Weighted Anderson clusters for the spin-3/2 Heisenberg J₁–J₄ chain

Each site n ∈ ℤ has a spin Sₙ of length 3/2 (ħ = 1), and

H = Σₙ [Sₙ·Sₙ₊₁ + 0.5 Sₙ·Sₙ₊₄].

Bound the ground-state energy per site, e, by sharing each coupling among its copies in a finite cluster, equally and then optimally.

Gaps come from the printed, rounded bounds.

If the translates of K add up to H, then e is at least K's lowest level. All bounds are verified and rounded outwards. On S₁…S₅, equal shares give

K = (1/4) (S₁·S₂ + S₂·S₃ + S₃·S₄ + S₄·S₅) + (1/2) S₁·S₅.

The lowest sectors of K begin at −3.879 for total spin ½ (20 multiplets), −3.570 for 3/2 (34), −2.998 for 5/2 (36) and −2.214 for 7/2 (30). So e ≥ −3.879.

The lowest multiplet has ⟨S₁·S₂⟩ = −2.03, ⟨S₂·S₃⟩ = −2.60, ⟨S₃·S₄⟩ = −2.60 and ⟨S₄·S₅⟩ = −2.03. To first order, moving part of a positive coupling to a copy with a higher mean raises the level. Optimizing and rounding gives

K = 0.31 S₁·S₂ + 0.19 S₂·S₃ + 0.19 S₃·S₄ + 0.31 S₄·S₅ + 0.5 S₁·S₅.

The lowest sectors of K begin at −3.820 for total spin ½, −3.535 for 3/2, −3.062 for 5/2 and −2.429 for 7/2. So e ≥ −3.820.

Matrix-product states of bond dimension χ give e ≤ −2.227 (χ = 2), −2.983 (χ = 4), −3.079 (χ = 8), −3.159 (χ = 16), −3.198 (χ = 32) and −3.211 (χ = 48). The table has each cluster's lower bound with equal shares, that level's total spin, and the bound with optimized shares. A gap is the distance to −3.211 as a fraction of |e| ≈ 3.211.

cluster | states | equal shares | total spin | gap | optimized | gap | time
S₁…S₅ | 1024 | −3.879 | ½ | 21% | −3.820 | 19% | 0.04 s
S₁…S₆ | 4096 | −3.672 | 1 | 14% | −3.590 | 12% | 0.1 s
S₁…S₇ | 16384 | −3.625 | ½ | 13% | −3.520 | 9.6% | 0.9 s

So −3.520 ≤ e ≤ −3.211. The lower bound comes from the row S₁…S₇, by a separate certificate that is not printed. On S₁…S₆ optimizing gains 0.082. With the rest kept equal, reweighting Sₙ·Sₙ₊₁ alone recovers over 99.9% of the unrounded gain; Sₙ·Sₙ₊₄ alone, under 0.1%.

On S₁…S₇, the rounded shares below, listed from left to right, prove e ≥ −3.522. This cluster's −3.520 in the table above uses the shares before rounding. At the optimum, some state of the lowest level gives all copies of a term one mean. The means are uncertified.

term | copies' means at equal shares | new shares | common mean at the optimum | trial state
Sₙ·Sₙ₊₁ | −2.79, −2.14, −1.95, −1.95, −2.14, −2.79 | 0.08, 0.19, 0.23, 0.23, 0.19, 0.08 | −2.154 | −2.162
Sₙ·Sₙ₊₄ | −2.66, −2.67, −2.66 | 0.18, 0.14, 0.18 | −2.732 | −2.100

With coupling J on Sₙ·Sₙ₊₄, the cluster S₁…S₅ has these rounded best shares. The upper bounds use χ ≤ 16.

J | equal-share bound | shares of Sₙ·Sₙ₊₁ | e ≥ | e ≤
0.25 | −3.109 | 0.25, 0.25, 0.25, 0.25 | −3.109 | −2.742
0.75 | −4.676 | 0.33, 0.17, 0.17, 0.33 | −4.599 | −3.697
1 | −5.497 | 0.35, 0.15, 0.15, 0.35 | −5.408 | −4.299
1.5 | −7.230 | 0.35, 0.15, 0.15, 0.35 | −7.074 | −5.553